Heisenberg ring of seven spins with a staggered mode

With Pauli matrices X, Y, Z, and no cut-off on the quanta, whose energy is the unit,
H = h + a†a + gV(a + a†), g = 0.2,
h = X₁X₂ + Y₁Y₂ + Z₁Z₂ + X₁X₇ + Y₁Y₇ + Z₁Z₇ + X₂X₃ + Y₂Y₃ + Z₂Z₃ + X₃X₄ + Y₃Y₄ + Z₃Z₄ + X₄X₅ + Y₄Y₅ + Z₄Z₅ + X₅X₆ + Y₅Y₆ + Z₅Z₆ + X₆X₇ + Y₆Y₇ + Z₆Z₇,
V = Z₁ − Z₂ + Z₃ − Z₄ − Z₅ + Z₆ − Z₇.
Enclose the lowest energy E.

Bounds are rounded outwards (lower ones down, upper ones up). Gaps come from the printed numbers.

h has the lowest level −11.421. With |A|² = A†A, dropping |a + gV|² leaves h − 0.04V² ≥ −12.130, where
V² = 7 − 2(Z₁Z₂ − Z₁Z₃ + Z₁Z₄ + Z₁Z₅ − Z₁Z₆ + Z₁Z₇ + Z₂Z₃ − Z₂Z₄ − Z₂Z₅ + Z₂Z₆ − Z₂Z₇ + Z₃Z₄ + Z₃Z₅ − Z₃Z₆ + Z₃Z₇ − Z₄Z₅ + Z₄Z₆ − Z₄Z₇ + Z₅Z₆ − Z₅Z₇ + Z₆Z₇).
The bound ignores the commutators
C = [h, V] = 4i(X₁Y₂ − Y₁X₂ + X₁Y₇ − Y₁X₇ − X₂Y₃ + Y₂X₃ + X₃Y₄ − Y₃X₄ − X₅Y₆ + Y₅X₆ + X₆Y₇ − Y₆X₇),
D = [V, C] = −16(X₁X₂ + Y₁Y₂ + X₁X₇ + Y₁Y₇ + X₂X₃ + Y₂Y₃ + X₃X₄ + Y₃Y₄ + X₅X₆ + Y₅Y₆ + X₆X₇ + Y₆Y₇),
C†C = 192 − 32(Z₁Z₂ − X₁X₃ − Y₁Y₃ − X₁X₆ − Y₁Y₆ + Z₁Z₇ + Z₂Z₃ − X₂X₄ − Y₂Y₄ − X₂X₇ − Y₂Y₇ + Z₃Z₄ + Z₅Z₆ − X₅X₇ − Y₅Y₇ + Z₆Z₇) + 32(X₁Y₂X₃Y₄ − X₁Y₂Y₃X₄ − Y₁X₂X₃Y₄ + Y₁X₂Y₃X₄ − X₁X₂Y₃Y₇ + X₁Y₂X₃Y₇ + Y₁X₂Y₃X₇ − Y₁Y₂X₃X₇ − X₁Y₂X₅Y₆ + X₁Y₂Y₅X₆ + Y₁X₂X₅Y₆ − Y₁X₂Y₅X₆ + X₁Y₂X₆Y₇ − X₁Y₂Y₆X₇ − Y₁X₂X₆Y₇ + Y₁X₂Y₆X₇ + X₁X₃Y₄Y₇ − X₁Y₃X₄Y₇ − Y₁X₃Y₄X₇ + Y₁Y₃X₄X₇ − X₁X₅Y₆Y₇ + X₁Y₅X₆Y₇ + Y₁X₅Y₆X₇ − Y₁Y₅X₆X₇ + X₂Y₃X₅Y₆ − X₂Y₃Y₅X₆ − Y₂X₃X₅Y₆ + Y₂X₃Y₅X₆ − X₂Y₃X₆Y₇ + X₂Y₃Y₆X₇ + Y₂X₃X₆Y₇ − Y₂X₃Y₆X₇ − X₃Y₄X₅Y₆ + X₃Y₄Y₅X₆ + Y₃X₄X₅Y₆ − Y₃X₄Y₅X₆ + X₃Y₄X₆Y₇ − X₃Y₄Y₆X₇ − Y₃X₄X₆Y₇ + Y₃X₄Y₆X₇).

Eigenstates have ⟨[H, Va]⟩ = ⟨(C − V)a − gV²⟩ = 0. Adding cg times this and its adjoint turns the square into |a + g(1 − c)V − gcC|², and leaves h − g²[(1 + c²)V² − c(1 − c)D + c²C†C]. Its lowest level, a lower bound on E for any c, is at least −12.012 at c = 0.03, −11.951 at 0.05, −11.867 at 0.1, −11.881 at 0.15 and −12.001 at 0.2 (near the best of eleven values tried, 60 ms in all). For c = 0.1 the operator is
h − 0.0404V² + 0.0036D − 0.0004C†C.

The adiabatic bound works with the coordinate q = (a + a†)/2 instead. The zero-point energy of an oscillator of frequency κ gives a†a ≥ (1 − κ²)q² − (1 − κ)/2, and what is left can be minimized at each q. The lowest level of h + 0.4qV is concave in q, so it lies above its chords, and its slope is at most 2.8 in size. At q = 0, ±0.2, …, ±1.6 it is at least −11.421, −11.613, −11.83, −12.073, −12.34, −12.629, −12.94, −13.269, −13.617. With κ = 0.35 the worst piece is −11.272 − 1.335q + 0.8775q² − 0.325, at q ≈ 0.761, so E ≥ −12.105. A finer and wider grid gives −12.104 at κ = 0.4, and a coherent state at q = 0.65 gives E ≤ −11.714.

Ritz gives −11.663 with 1 quantum, −11.745 with 2, −11.7796 with 4 and −11.7817530 with 8. From below, E ≥ x if every 128×128 pivot Fₙ = h + n − x − (n + 1)g²VFₙ₊₁⁻¹V is positive, where a completed square shows Fₙ ≥ n/2 for large n. With that and Ritz at 21 quanta, E is in [−11.7817544, −11.7817543] (0.5 s). Relative to the shift from h's level (≈ 0.361) the gaps are 96% (square), 24% (commutator) and 89% (adiabatic).

uncertified means | h | V² | D | C†C
lowest level at c = 0 | −11.32 | 20.17 | 112.93 | 327.23
at c = 0.1 | −11.31 | 20.43 | 111.62 | 335.17
Ritz state, with ⟨a†a⟩ ≈ 0.43 | −11.24 | 20.29 | 110.30 | 356.64

As g varies, with the lower bounds on the left:
g | square | commutator (c) | adiabatic (κ) | E | coherent state
0.05 | −11.460 | −11.444 (0.1) | −11.542 (0.88) | [−11.438, −11.437] | −11.433
0.1 | −11.582 | −11.515 (0.1) | −11.686 (0.75) | [−11.493, −11.492] | −11.474
0.15 | −11.797 | −11.647 (0.1) | −11.864 (0.55) | [−11.598, −11.597] | −11.557
0.2 | −12.130 | −11.867 (0.1) | −12.104 (0.4) | [−11.782, −11.781] | −11.714
0.3 | −13.320 | −12.823 (0.1) | −13.079 (0.1) | [−12.692, −12.691] | −12.604
0.4 | −15.588 | −15.136 (0.05) | −15.424 (0.05) | [−14.978, −14.977] | −14.932